A Delsarte–Yudin test of a cyclic code of length 7 and dimension 4 over GF(2) as a ground state of 1/r² on S⁶

N = 16 classical particles lie on the unit sphere in ℝ⁷, and r is the chord between two. The energy E sums 1/r² over all 120 pairs, and E₀ is its minimum. The candidate is the sequences of length 7 over GF(2) that obey the linear recurrence with characteristic polynomial z⁴ + z³ + z² + 1, with each symbol replaced by ±1 and the whole vector normalized.

Bounds are rounded outwards (lower ones down, upper ones up). Unlike other decimals, differences from a bound (also as percentages) use its printed value.

Words that differ in w places have the inner product 1 − (2/7)w. The code is linear, and listing it gives each word's partners as 7 at w = 3, 7 at w = 4, 1 at w = 7.

With t = x·y = 1 − r²/2, a pair has f(t) = 1/(2 − 2t). The zonal polynomials of S⁶ are P₁ = t, P₂ = (7t² − 1)/6, P₃ = (3t³ − t)/2, P₄ = (33t⁴ − 18t² + 1)/16, … Decimals are calculated from unrounded values, and then rounded.
t | partners n | f | P₂ | P₃ | P₄
−1 | 1 | 1/4 | 1 | −1 | 1
−1/7 | 7 | 7/16 | −1/7 | 23/343 | 97/2401
1/7 | 7 | 7/12 | −1/7 | −23/343 | 97/2401
So E/N = ½ Σ n f = 355/96. The candidate's structure factors S_k = 1 + Σ n P_k are S₁ = 0, S₂ = 0, S₃ = 0, S₄ = 880/343, so it's a 3-design. Any configuration's S_k are sums of squares, and for h = Σ c_k P_k,
2E/N = 16c₀ − h(1) + Σ n (f − h) + Σ_(k≥1) c_k S_k.
A bound needs h ≤ f and c₁, c₂, … ≥ 0.

Interpolating f at its own −1, −1/7, −1/7, 1/7, 1/7 gives Newton coefficients 1/4, 7/32, 49/256, 343/1536, 2401/9216, and h = 4045/6912 + (4655/6912) P₁ + (1575/2816) P₂ + (2401/6912) P₃ + (2401/19008) P₄. It proves E₀/N ≥ 3.5358, and misses the candidate by (c₄S₄)/2 ≈ 0.162.

In an ideal 3-design, the 15 partners would have Σt = −1, Σt² = 9/7, Σt³ = −1. Gauss quadrature puts them at the roots of 28t² + 21t − 1, that is at −0.7949, 0.0449, with weights 1.99, 13.01. Let h touch f nearby. The divided differences of f at −4/5, −4/5, 1/15, 1/15 are
order 0: 5/18, 5/18, 15/28, 15/28
order 1: 25/162, 25/84, 225/392
order 2: 125/756, 125/392
order 3: 625/3528
Newton's products expand as
t + 4/5 = 4/5 + P₁
(t + 4/5)² = 137/175 + (8/5) P₁ + (6/7) P₂
(t + 4/5)²(t − 1/15) = 463/2625 + (13/15) P₁ + (46/35) P₂ + (2/3) P₃
So h = 124895/222264 + (18175/31752) P₁ + (4625/12348) P₂ + (625/5292) P₃. The slack f − h = (625/3528)(t + 4/5)²(t − 1/15)²/(1 − t) is nonnegative on [−1, 1). Hence E₀/N ≥ (16c₀ − h(1))/2 = (16 × 124895/222264 − 205/126)/2, and
3.6818 ≤ E₀/N ≤ 3.6980.

These bounds differ by 0.0162, which is 1.6% of the 0.990 saved over random positions. Of the slack, 12.6% comes from t = −1, 64.1% from t = −1/7 and 23.3% from t = 1/7. The best of 100 numerical descents has the candidate's energy, to 0.01% of the gap, so its optimality is left open here.

Lower degrees give 3.51 (degree 1, contacts at −0.067) and 3.661 (degree 2, contacts at −1, 0.02).